Enclosing the natural occupation numbers of GaH₂

GaH₂ lies in the yz plane, with z pointing from Ga along the bisector of its two equal bonds. It has Ga–H = 1.60 Å and ∠HGaH = 120°. Ĥ is the Coulomb Hamiltonian of 5 electrons (28 more are frozen) in 6 orbitals: 8a₁² 4b₂² 9a₁¹ of Hartree–Fock (ROHF) in cc-pVDZ, and the 3 virtual combinations closest to the STO-3G space. Its rounded integrals define a finite-basis problem, not the continuum one. Energies are in mEh, with totals counted from E(ROHF) = −1924.325 Eh. The spin-averaged Fock levels are 8a₁ −563 (57% on Ga), 4b₂ −424 (60% on H), 9a₁ −122 (90% on Ga), 4b₁ 130 (100% on Ga), 10a₁ 396 (54% on Ga) and 5b₂ 489 (61% on Ga). Percentages are uncertified weights of orbitals on sets of like atoms and, below, of vectors in excitations i → a of the ROHF determinant (only the largest are listed).

ψ is the lowest of 59 ²A₁ states (in C₂v), and n₁ ≥ … ≥ n₆ are the eigenvalues of its spin-summed one-electron density matrix. Given sharp floors L under its energy and β under the next level, bound them from the energies E and occupations of trial states φ: configuration interaction truncated by excitation rank. Bounds are rounded outwards. Widths are taken from the printed bounds; other table entries, intermediate steps and diagnostics use unrounded values.

As an exception, sums of occupations come from their rounded bounds. The margin (±) from Weyl's inequality is rounded up.

The second ²A₁ level (63% 8a₁ → 9a₁), rounded down, is β = 263. A verified Cholesky factorization of Ĥ − β plus a rank-one term proves that only ψ lies below it (this step needs the whole matrix, and is not timed below). A converged Temple bound gives L ≈ −30.0122. By Eckart, the angle between φ and ψ has sin²θ ≤ (E − L)/(β − L). Half of any orbital's occupation is a probability, sin²α, and no measurement separates two states by more than their angle, so α moves by at most θ. By min–max this holds for each n_k.

CISD lies 0.78289 above L, so θ ≤ arcsin √(0.78289/293.012) ≈ 0.05172. Its n₄ = 0.0253 has α = 0.1128, so ψ's lies between 2 sin²(0.1128 − θ) and 2 sin²(0.1128 + θ), in [0.007, 0.054]. Its n₂ = 1.9719 has α = 1.4521, so ψ's lies between 2 sin²(1.4521 − θ) and 2 sin²(1.4521 + θ), in [1.942, 1.992]. Weyl's inequality with the trace distance gives only n₄ = 0.0253 ± 0.104, which does not even prove it positive. The last column divides by the uncertified true n₄ = 0.0270.
φ | dimension | ms to find φ | E − L | θ ≤ | true θ (uncertified) | n₂ of φ | of ψ | n₄ of φ | of ψ | width/n₄
ROHF | 1 | <0.1 | 30.0 | 0.326 | 0.18 | 2 | [1.795, 2] | 0 | [0, 0.205] | 7.6
CIS | 7 | 0.4 | 29.2 | 0.322 | 0.17 | 1.9987 | [1.769, 2] | 0.0013 | [0, 0.231] | 8.6
CISD | 27 | 0.4 | 0.783 | 0.0518 | 0.024 | 1.9719 | [1.942, 1.992] | 0.0253 | [0.007, 0.054] | 1.7
CISDT | 48 | 0.5 | 0.320 | 0.0331 | 0.013 | 1.9705 | [1.952, 1.985] | 0.0263 | [0.013, 0.044] | 1.1
CISDTQ | 58 | 0.6 | 0.00408 | 0.00374 | 0.0013 | 1.9697 | [1.9678, 1.9715] | 0.0270 | [0.0253, 0.0288] | 0.13

With CISDTQ's θ ≤ 0.00374:
occupation | φ's natural orbital | in φ | α | in ψ
n₁ | 100% 8a₁ | 1.9753 | 1.4594 | [1.9735, 1.9769]
n₂ | 100% 4b₂ | 1.9697 | 1.4474 | [1.9678, 1.9715]
n₃ | 100% 9a₁ | 0.9991 | 0.7849 | [0.991, 1.007]
n₄ | 100% 10a₁ | 0.0270 | 0.1165 | [0.0253, 0.0288]
n₅ | 100% 5b₂ | 0.0176 | 0.0939 | [0.0162, 0.0191]
n₆ | 100% 4b₁ | 0.0114 | 0.0755 | [0.0102, 0.0126]

The weak occupations, from n₄ on, add up to [0.0517, 0.0605], while 5 less the others gives [0.044, 0.068]. Between 0.02 and 1.98, a common rule for choosing active orbitals, lie n₁ to n₄, and provably no others. Lowering L by 0.1 would widen n₄ to [0.019, 0.037], by 1 to [0.006, 0.061] and by 10 to [0, 0.174].

Varying Ga–H, with new orbitals, CISDTQ gives:
Ga–H | E − L | β − L | θ ≤ | n₂ of φ | of ψ | n₄ of φ | of ψ
1.40 Å | 0.00164 | 353 | 0.00216 | 1.9794 (4b₂) | [1.9785, 1.9804] | 0.0179 (10a₁) | [0.0170, 0.0187]
1.60 Å | 0.00408 | 293 | 0.00374 | 1.9697 (4b₂) | [1.9678, 1.9715] | 0.0270 (10a₁) | [0.0253, 0.0288]
1.90 Å | 0.0149 | 207 | 0.00848 | 1.9444 (4b₂) | [1.938, 1.950] | 0.0475 (10a₁) | [0.042, 0.053]
2.20 Å | 0.0381 | 152 | 0.0159 | 1.9052 (4b₂) | [1.891, 1.919] | 0.0672 (10a₁) | [0.056, 0.080]
2.60 Å | 0.0340 | 121 | 0.0168 | 1.8538 (4b₂) | [1.835, 1.871] | 0.1083 (5b₂) | [0.093, 0.125]

So n₄ rises at each step from 1.40 Å to 2.60 Å.